How much charge puts NaHe¹²⁺'s 1sσ level at −78.125?

An electron in ℝ³ has H = −½Δ − λ(11/r_A + 2/r_B) in atomic units, with A and B fixed 0.12 apart. 1sσ is the lowest level with axial angular momentum 0. We enclose the coupling λ at which its energy is −78.125.

Bounds are rounded outwards (lower ones down, upper ones up), and the denominator ⟨P·WP⟩ is rounded down. Gaps come from the printed bounds.

Put ξ = (r_A+r_B)/0.12, η = (r_B−r_A)/0.12 and ψ = e^(−0.75ξ)P(ξ,η). Times 2r_Ar_B, the equation becomes LP = λWP, with W = 1.56ξ + 1.08η ≥ 0.48 and
LP = −(ξ²−1)(P_ξξ − 1.5P_ξ) − 2ξ(P_ξ − 0.75P) − (1−η²)(P_ηη − 0.5625P) + 2ηP_η.
L is symmetric for the weight e^(−1.5ξ), under which ξ and η are independent, with ⟨ξ⟩ = 5/3, ⟨ξ²⟩ = 29/9, ⟨η²⟩ = 1/3, ⟨η⁴⟩ = 1/5, ⟨η⁶⟩ = 1/7, ⟨η⁸⟩ = 1/9 and ⟨η¹⁰⟩ = 1/11.

λ is the lowest eigenvalue of this problem, and Temple's bound needs a floor ρ under the second. The values of 1/λ are the eigenvalues of the attraction relative to −½Δ + 78.125. For one charge Z they are (2/25)Z times 1 (once), 1/2, 1/3, …, from hydrogen's levels at m = 0. By Weyl's inequality, the sum's second is at most A's second plus B's first. So 1/λ₂ ≤ (22/25)(1/2) + (4/25)(1), and ρ = 5/3 will do. Adding the two top ones already gives λ ≥ 25/26.

L acts as
L(1) = 0.5625 + 1.5ξ − 0.5625η²,
L(η) = 2.5625η + 1.5ξη − 0.5625η³,
L(η²) = −2 + 6.5625η² + 1.5ξη² − 0.5625η⁴,
L(η³) = −6η + 12.5625η³ + 1.5ξη³ − 0.5625η⁵,
so P = 19 + 11η + 4η² + η³ has LP = 2.6875 + 28.5ξ + 22.1875η + 16.5ξη + 15.5625η² + 6ξη² + 6.375η³ + 1.5ξη³ − 2.25η⁴ − 0.5625η⁵ and WP = 29.64ξ + 20.52η + 17.16ξη + 11.88η² + 6.24ξη² + 4.32η³ + 1.56ξη³ + 1.08η⁴.
Then ⟨P·LP⟩/⟨P·WP⟩ ≈ 1404.961/1374.261, the mean, is between 1.02233 and 1.02234, so λ ≤ 1.02234. The residual f = LP − 1.02WP is
2.6875 − 1.7328ξ + 1.2571η − 1.0032ξη + 3.4449η² − 0.3648ξη² + 1.9686η³ − 0.0912ξη³ − 3.3516η⁴ − 0.5625η⁵.
Averaged over η, f² is about 11.766 − 13.332ξ + 3.8239ξ², and its exact coefficients give ⟨f²⟩ ≤ 1.87. The variance is at most ⟨f²/W⟩/⟨P·WP⟩, and W ≥ 0.48 puts that under 1.87/(0.48×1374.261) ≤ 0.00284. Temple's bound, mean − variance/(ρ − mean), is λ ≥ 1.02233 − 0.00284/(5/3 − 1.02234) ≥ 1.0179.

Goerisch's device recovers what W ≥ 0.48 wastes: for any polynomial w, ⟨f²/W⟩ ≤ 2⟨fw⟩ − ⟨Ww²⟩ + ⟨(f−Ww)²⟩/0.48. From 3.90 at w = 0, the best w of degrees (0,1) in ξ and η gives 3.50 (λ ≥ 1.01837), (1,2) gives 1.21 (λ ≥ 1.02096), (1,4) gives 1.08 (λ ≥ 1.02111), (2,6) gives 0.685 (λ ≥ 1.02155) and (4,8) gives 0.572 (λ ≥ 1.02168).

At w = 0, dropping any term but the 19 from 19 + 11η + 4η² + η³ leaves [0.36, 1.10] without 11η, [0.87, 1.03] without 4η² and [1.011, 1.023] without η³.

Lehmann's method maximizes Temple's bound over all P of given degrees in ξ and η, still with ρ = 5/3. The small w has the same degrees as P, and the large w, which the gap refers to, one more in ξ and two more in η. Each row raises whichever degree turns out to help more.
degrees | λ ≥ (small w) | λ ≥ (large w) | λ ≤ | gap/λ | time
(0,0) | 0.424 | 0.904 | 1.106 | 20% | 2 ms
(0,1) | 0.941 | 1.003 | 1.029 | 2.5% | 3 ms
(0,2) | 1.0139 | 1.0199 | 1.0225 | 0.25% | 4 ms
(0,3) | 1.0185 | 1.0212 | 1.0224 | 0.12% | 6 ms
(1,3) | 1.02150 | 1.02186 | 1.02206 | 0.020% | 20 ms
(2,3) | 1.021861 | 1.021976 | 1.022038 | 0.0061% | 40 ms
(2,4) | 1.021949 | 1.022003 | 1.022036 | 0.0032% | 60 ms
(3,4) | 1.0220137 | 1.0220260 | 1.0220341 | 0.00079% | 0.1 s
(4,4) | 1.0220277 | 1.0220313 | 1.0220339 | 0.00025% | 0.2 s

By scaling, charges 11 and 2 at the distance 0.12λ have the energy (−78.125)/λ². By the virial theorem, distance times energy falls as they part, so NaHe¹²⁺ at 0.12 has 1sσ above (−78.125)/1.022031 ≥ −76.45.